Local energies of the fully frustrated transverse-field Ising ladder

Each cell n ∈ ℤ has two spins ½, with Pauli matrices (Xₙ, Yₙ, Zₙ) and (X′ₙ, Y′ₙ, Z′ₙ), and

H = Σₙ [−ZₙZₙ₊₁ + Z′ₙZ′ₙ₊₁ − 0.5 ZₙZ′ₙ − 2 (Xₙ + X′ₙ)].

Bound the ground-state energy per cell, e, by Barta's inequality with Jastrow functions.

Bounds are rounded outwards (lower ones down, upper ones and ⟨H⟩ up), but a fraction's decimal after ≈ is rounded to the nearest. Gaps come from the printed bounds.

No off-diagonal element in the z basis is positive. The ground state is then nonnegative, so for any ψ > 0, e is an average of the local energy Hψ/ψ per cell over configurations, and at least its minimum. A pattern lists the sites in the order 1, 1′, 2, … and repeats.

For ψ = 1 the local energy is −4.5 on ↑↑, −3.5 on ↑↓, −6 on ↑↑↑↓, −2 on ↑↑↓↑, −5.5 on ↑↑↑↑↑↓ and −31/6 on ↑↑↑↓↑↓, and a search of all patterns finds nothing lower than −6.

For ψ = Πₙ u^((1/2) ZₙZ′ₙ) v^((1/2) ZₙZₙ₊₁) w^((1/2) Z′ₙZ′ₙ₊₁), lowering Zₙ multiplies ψ by u^(−Z′ₙ) v^(−Zₙ₋₁ − Zₙ₊₁); lowering Z′ₙ, by u^(−Zₙ) w^(−Z′ₙ₋₁ − Z′ₙ₊₁) (with the values before the move).

pattern | local energy | at u = 10/9, v = 5/4, w = 4/5
↑↑ | −0.5 − 2(u⁻¹v⁻² + u⁻¹w⁻²) | −4.4645
↑↓ | 0.5 − 2(uv⁻² + uw⁻²) | −4.3944
↑↑↑↓ | −2 − u⁻¹v⁻² − u⁻¹w² − uv⁻² − uw² | −4.5742
↑↑↓↑ | 2 − u⁻¹w⁻² − u⁻¹v² − uw⁻² − uv² | −4.2847
↑↑↓↓ | −0.5 − 2(u⁻¹w² + u⁻¹v²) | −4.4645

Each piece of the local energy depends on at most five consecutive spins, so a configuration is a path through overlapping words, and the lowest is a cycle. The table shows a few, including the lowest from a search of them all, the pattern ↑↑↑↓, so e ≥ −5146/1125 ≈ −4.5742.

A matrix-product state of bond dimension 32 gives e ≤ −4.280. Each row below optimizes one factor for every product of z components of its type and of even degree. Distances count places in the order above. The factors printed above were simplified, so a row of the same type can do better. A gap is the distance to −4.280 as a fraction of |e| ≈ 4.280.

products | factors | e ≥ | gap | some lowest patterns | ⟨H⟩ in ψ | time
pairs, distance ≤ 1 | 2 | −6 | 40% | ↑↑↑↓ | −3.99999 | 0.01 s
pairs, distance ≤ 2 | 4 | −4.495 | 5.0% | ↑↑, ↑↑↑↓, ↑↑↓↓ | −4.2752 | 0.02 s
pairs, distance ≤ 3 | 6 | −4.495 | 5.0% | ↑↑, ↑↑↑↓, ↑↑↓↑ | −4.2745 | 0.01 s
pairs, distance ≤ 4 | 8 | −4.332 | 1.2% | ↑↑↑↓, ↓↑↓↓, ↑↑↑↑↑↑↓↓↑↑↑↓ | −4.27971 | 0.06 s
pairs, distance ≤ 5 | 10 | −4.332 | 1.2% | ↑↑↑↑↑↑↑↓, ↑↑↑↑↑↑↓↓, ↑↑↑↓↑↑↓↓ | −4.27970 | 0.1 s
pairs, distance ≤ 6 | 12 | −4.317 | 0.86% | ↑↑↑↓, ↓↑↓↓, ↑↑↑↑↑↑↓↓ | not computed | 0.3 s
degree ≤ 4, distance ≤ 3 | 8 | −4.495 | 5.0% | ↑↑, ↓↑, ↓↓ | −4.264 | 0.03 s
degree ≤ 4, distance ≤ 4 | 16 | −4.331 | 1.2% | ↑↑, ↓↓, ↑↑↑↓ | −4.27972 | 0.1 s

So local energies and that state give −4.317 ≤ e ≤ −4.280. The lower bound comes from the optimized factors of the row “pairs, distance ≤ 6”, by a separate certificate that is not printed. For comparison, locally translation-invariant density matrices on seven spins give e ≥ −4.313 (0.4 s). Altogether, with those density matrices, −4.313 ≤ e ≤ −4.280.